Local-energy lower bounds in the triplet M = 0⁺ sector of charges −1, −1, +2 with masses 1, 1, 8 in a plane

Particles 1, 2 and 3 have charges −1, −1, +2 and masses 1, 1, 8, and move in a continuous plane, with 1/r potentials. The first two are identical, with spin ½. With ħ = 1,
H = p₁²/2 + p₂²/2 + p₃²/16 − 2/r₁ − 2/r₂ + 1/r₁₂,
where r₁ and r₂ are measured from particle 3 and p₃ = −p₁ − p₂.
The triplet M = 0⁺ sector has angular momentum 0, even parity under reflection and antisymmetry in the positions of 1 and 2. Its continuum starts at E∞ = −64/9, the 1s energy of the pair (1, 3), whose reduced mass is 8/9. Bound the bottom E₁ of its spectrum from below without knowing any higher level, with gaps relative to the binding energy B = E∞ − E₁.

Bounds and the final range are rounded outwards (lower ends down, upper ends up). Gaps come from the printed numbers.

Barta's inequality. Exchange symmetry forces a node on r₁ = r₂. Take φ = N exp(−S) with N = (r₂² − r₁²), which needn't be normalizable. Writing ψ = φf gives ⟨H⟩ = ∫ |φ|² Σᵢ|∇ᵢf|²/(2mᵢ) + ⟨Hφ/φ⟩, so E₁ is at least the infimum of the local energy Hφ/φ = V + Σᵢ(ΔᵢS − |∇ᵢS|² + 2∇ᵢS·∇ᵢN/N)/(2mᵢ), as the kinetic energy annihilates N. The poles of the potential V cancel if S's slope in each distance is exactly that pair's reduced mass times its attraction, divided by ½ (in a plane) plus the order of N's zero where that pair meets, here (8/9) × 2/0.5 and −0.5 × 1/1.5. That gives S₀ = (32/9)r₁ + (32/9)r₂ − (1/3)r₁₂ and, with θᵢ the angle at particle i,
Hφ/φ = −43/3 + (32/27) cos θ₁ + (32/27) cos θ₂ − (128/81) cos θ₃ + (8 + (8/9) cos θ₃)/(r₁ + r₂),
whose last term is positive and vanishes far out. The rest is least on a straight line, since a stationary triangle would need all three cosines' coefficients to share a strict sign. With particle 1, 2 or 3 in the middle it is −1289/81, −1289/81 or −841/81, so E₁ ≥ −1289/81. Dropping the repulsion and p₃² gives −80/9, which is better. From above, 142 Hylleraas terms give E₁ ≤ −7.37506, which sets the scale B ≈ 0.2639.

Cubic corrections. Take S = S₀ + P/(ℓ² + r₁² + r₂²) with ℓ = 3, where the cubic P leaves those slopes unchanged wherever two particles meet. Hφ/φ is concave in P, so the best P solves a convex problem. Its terms were dropped one at a time, always the one least missed on a sample of triangles. The table admits them in the reverse order, and gives the best bound so far:
term added | E₁ ≥ | gap/B
(r₁³ + r₂³) | −12.41 | 19
(r₁ + r₂)(r₁r₂ − r₁₂²) | −10.26 | 11
r₁₂³ | −9.29 | 7.3
r₁₂² | −9 | 6.2
[r₁r₂(r₁ + r₂ − r₁₂) + r₁₂(r₁² + r₂²)/2] | −8.89 | 5.7
(r₁² + r₂²) | −8.88 | 5.7
With all the terms, ℓ = 0.2 gives −10.12, ℓ = 0.5 gives −9.73 and ℓ = 1 gives −9.3.

Certificates. Clearing denominators turns Hφ/φ − E into a polynomial of degree 12, and its Bernstein coefficients are checked to be nonnegative on boxes of size and shape that cover all triangles, however large. With P's coefficients rounded, which can cost a little,
P = −2.4(r₁³ + r₂³) proves E₁ ≥ −12.41;
P = −2.2(r₁³ + r₂³) − 0.18(r₁ + r₂)(r₁r₂ − r₁₂²) proves E₁ ≥ −10.28;
P = 0.68r₁₂² − 2.99(r₁³ + r₂³) − 0.782r₁₂³ − 1.18(r₁ + r₂)(r₁r₂ − r₁₂²) proves E₁ ≥ −9.01. On a few triangles, the local energy of S₀ compares as follows with that for the last P, whose three parts use the unrounded slopes:
r₁, r₂, r₁₂ | Hφ/φ for S₀ | S's three slopes | V | terms linear in S | quadratic term | Hφ/φ
1, 2, 1 | −13.0 | 2.64, 1.28, 0.102 | −2.0 | 1.4 | −5.1 | −5.7
1, 2, 2 | −10.7 | 2.82, 1.39, 0.202 | −2.5 | 1.1 | −6.1 | −7.5
1, 2, 3 | −8.0 | 3.17, 1.68, −0.0329 | −2.7 | 0.9 | −6.4 | −8.2
1, 5, 6 | −9.2 | 3.83, 0.454, −0.0858 | −2.2 | 1.8 | −7.8 | −8.2
3, 4, 5 | −11.5 | 1.93, 0.755, 0.571 | −1.0 | −0.8 | −3.8 | −5.6
4, 5, 1 | −14.9 | 1.63, 0.841, 0.0717 | 0.1 | 0.1 | −2.0 | −1.8

What holds the cubic bound down at ℓ = 3. The dual optimum (uncertified) is a distribution over the triangles where Hφ/φ is least, here with r₁ ≤ r₂. Each row merges nearby triangles and shows the heaviest:
weight | r₁, r₂, r₁₂
49% | infinitely large, as ≈ 0 : 1.00 : 1.00 (flat)
41% | 6.7, 23.8, 30.5 (flat)
10% | 0.11, 1.65, 1.54 (flat)
< 1% | all others

Higher degrees. Take S = S₀ + P/(ℓ² + r₁² + r₂²)ⁿ, with P of degree 2n + 1 and ℓ from a coarse scan:
n | coefficients | ℓ | E₁ ≥ | gap/B | seconds
1 | 6 | 3 | −8.88 | 5.7 | 0.6
2 | 23 | 3 | −7.4722 | 0.37 | 2
3 | 55 | 2 | −7.3978 | 0.086 | 10
4 | 106 | 2 | −7.37911 | 0.015 | 60
So −7.37911 ≤ E₁ ≤ −7.37506. The binding energy lies between 0.26394 and 0.26800.